Ising chain, with J₁, J₂, J₃, J₄, K and h

An infinite chain has spins σ = ±1. The energy is the sum over i of w = J₁σᵢ₋₁σᵢ + J₂σᵢ₋₂σᵢ + J₃σᵢ₋₃σᵢ + J₄σᵢ₋₄σᵢ + Kσᵢ₋₃σᵢ₋₂σᵢ₋₁σᵢ − hσᵢ. Bound the least energy per site, E₀, over all sequences, for (J₁, J₂, J₃, J₄, K, h) = (1, −1, 6, 6, −1, 16) and (2, −1, 2, 1, 2, 4).

A sequence is a walk v → v′ on 16 states, the last four symbols, and w(x) is the cost of appending x. For any function u, u(v′) − u(v) telescopes, so E₀ ≥ min [w + u(v′) − u(v)] over all steps. Any cycle's mean cost is an upper bound, and the best u reaches the minimum mean cycle.

For (1, −1, 6, 6, −1, 16), no step is cheaper than appending + to −−+−, so E₀ ≥ −1 − 1 − 6 − 6 − 1 − 16 = −31. Howard's policy iteration chooses one step p from each state, at first the cheapest. It keeps the best cycle, reroutes the states that miss it, and solves u(v) = w − (cycle mean) + u(v′) along p. The next round takes the steps of least w + u(v′). The table gives each round's p, after rerouting, and its u.

v | w(+) | w(−) | p₁ | u₁ | p₂ | u₂
++++ | −5 | 5 | + | 0 | − | 0
+++− | −5 | 5 | + | −18 | − | −106/7
++−+ | −1 | 1 | + | −18 | − | −86/7
++−− | −5 | 5 | + | −44 | − | −212/7
+−++ | −15 | 15 | + | −22 | + | −82/7
+−+− | −19 | 19 | + | −44 | + | −164/7
+−−+ | −15 | 15 | + | −44 | + | −200/7
+−−− | −15 | 15 | + | −66 | + | −318/7
−+++ | −17 | 17 | + | −12 | + | −48/7
−++− | −17 | 17 | + | −30 | + | −134/7
−+−+ | −13 | 13 | + | −30 | + | −102/7
−+−− | −17 | 17 | + | −56 | + | −248/7
−−++ | −27 | 27 | + | −34 | + | −166/7
−−+− | −31 | 31 | + | −56 | + | −248/7
−−−+ | −27 | 27 | + | −56 | + | −284/7
−−−− | −27 | 27 | + | −78 | + | −402/7

Gaps are relative to the full range of the energy per site, from the minimum to the maximum mean cycle, 260/7.
Round 1: repeating (+) gives E₀ ≤ −5. The worst step, ++−+ → +−+−, gives E₀ ≥ 1 − 44 + 18 = −25, a gap of 54%.
Round 2: repeating (−−−++++) gives E₀ ≤ −71/7. Take u = u₂. Then no excess Δ = w + u(v′) − u(v) + 71/7 is negative:

v | u | Δ(+) | Δ(−)
++++ | 0 | 36/7 | 0
+++− | −106/7 | 8 | 0
++−+ | −86/7 | 68/7 | 0
++−− | −212/7 | 48/7 | 0
+−++ | −82/7 | 0 | 124/7
+−+− | −164/7 | 0 | 120/7
+−−+ | −200/7 | 0 | 128/7
+−−− | −318/7 | 0 | 92/7
−+++ | −48/7 | 0 | 132/7
−++− | −134/7 | 0 | 16
−+−+ | −102/7 | 0 | 100/7
−+−− | −248/7 | 0 | 120/7
−−++ | −166/7 | 0 | 292/7
−−+− | −248/7 | 0 | 288/7
−−−+ | −284/7 | 0 | 296/7
−−−− | −402/7 | 0 | 260/7

Δ vanishes along +−−− → −−−+ → −−++ → −+++ → ++++ → +++− → ++−− → +−−−, which repeats (++++−−−), so E₀ = (3J₁ − J₂ − 5J₃ − 5J₄ − K − h)/7 = −71/7. No other cycle ties. A cheapest fault, …(++++−−−) +++++−−− (++++−−−)…, pays 36/7 on ++++ → ++++. Now vary K alone. As E₀ is concave, certificates at the crossings and limits (not shown) prove the whole table.

a ground state | E₀ | range
(+) | K − 4 | K ≤ −7
(++++−−) | (K − 26)/3 | −7 ≤ K ≤ −17/5
(++++−−−) | (−72 − K)/7 | −17/5 ≤ K ≤ 27/4
(++++−) | (−36 − 3K)/5 | 27/4 ≤ K ≤ 13
(+++−) | −2 − K | K ≥ 13

For (2, −1, 2, 1, 2, 4), no step is cheaper than appending + to −−−−, so E₀ ≥ −2 + 1 − 2 − 1 − 2 − 4 = −10.

v | w(+) | w(−) | p₁ | u₁ | p₂ | u₂
++++ | 2 | −2 | − | 0 | − | 4/3
+++− | −6 | 6 | + | −4/5 | + | 0
++−+ | 0 | 0 | + | 12/5 | − | 8/3
++−− | 0 | 0 | + | 16/5 | − | −4/3
+−++ | −6 | 6 | + | −2/5 | + | 2/3
+−+− | −6 | 6 | + | −14/5 | + | −2/3
+−−+ | 0 | 0 | + | 2/5 | − | 2/3
+−−− | −8 | 8 | + | −34/5 | + | −14/3
−+++ | 0 | 0 | + | 14/5 | − | 10/3
−++− | −8 | 8 | + | −14/5 | + | −2
−+−+ | −2 | 2 | + | 2/5 | + | 2
−+−− | −2 | 2 | + | 6/5 | − | 2/3
−−++ | −8 | 8 | + | −12/5 | + | −4/3
−−+− | −8 | 8 | + | −24/5 | + | −8/3
−−−+ | −2 | 2 | + | −8/5 | + | 0
−−−− | −10 | 10 | + | −44/5 | + | −20/3

Gaps are relative to the full range, 40/3.
Round 1: repeating (−++++) gives E₀ ≤ −14/5. The worst step, ++−− → +−−−, gives E₀ ≥ −34/5 − 16/5 = −10, a gap of 54%.
Round 2: repeating (+−+++−) gives E₀ ≤ −10/3. Take u = u₂. Then no excess Δ = w + u(v′) − u(v) + 10/3 is negative:

v | u | Δ(+) | Δ(−)
++++ | 4/3 | 16/3 | 0
+++− | 0 | 0 | 8
++−+ | 8/3 | 4/3 | 0
++−− | −4/3 | 16/3 | 0
+−++ | 2/3 | 0 | 20/3
+−+− | −2/3 | 0 | 32/3
+−−+ | 2/3 | 4/3 | 0
+−−− | −14/3 | 0 | 28/3
−+++ | 10/3 | 4/3 | 0
−++− | −2 | 0 | 12
−+−+ | 2 | 0 | 8/3
−+−− | 2/3 | 4/3 | 0
−−++ | −4/3 | 0 | 32/3
−−+− | −8/3 | 0 | 44/3
−−−+ | 0 | 0 | 8/3
−−−− | −20/3 | 0 | 40/3

Δ vanishes along +−+− → −+−+ → +−++ → −+++ → +++− → ++−+ → +−+−, which repeats (+++−+−), so E₀ = (J₂ + J₄ − J₁ − J₃ − K − h)/3 = −10/3. No other cycle ties. A cheapest fault, …(+++−+−) ++++−+− (+++−+−)…, pays 4/3 on −+++ → ++++. Now vary J₄ alone.

a ground state | E₀ | range
(+++−) | J₄ − 4 | J₄ ≤ 1/2
(+++−+−) | (J₄ − 11)/3 | 1/2 ≤ J₄ ≤ 7/5
(++++−+−) | (−21 − J₄)/7 | 7/5 ≤ J₄ ≤ 3
(++++−−−) | (−9 − 5J₄)/7 | 3 ≤ J₄ ≤ 9/2
(++++−−−−) | −J₄ | J₄ ≥ 9/2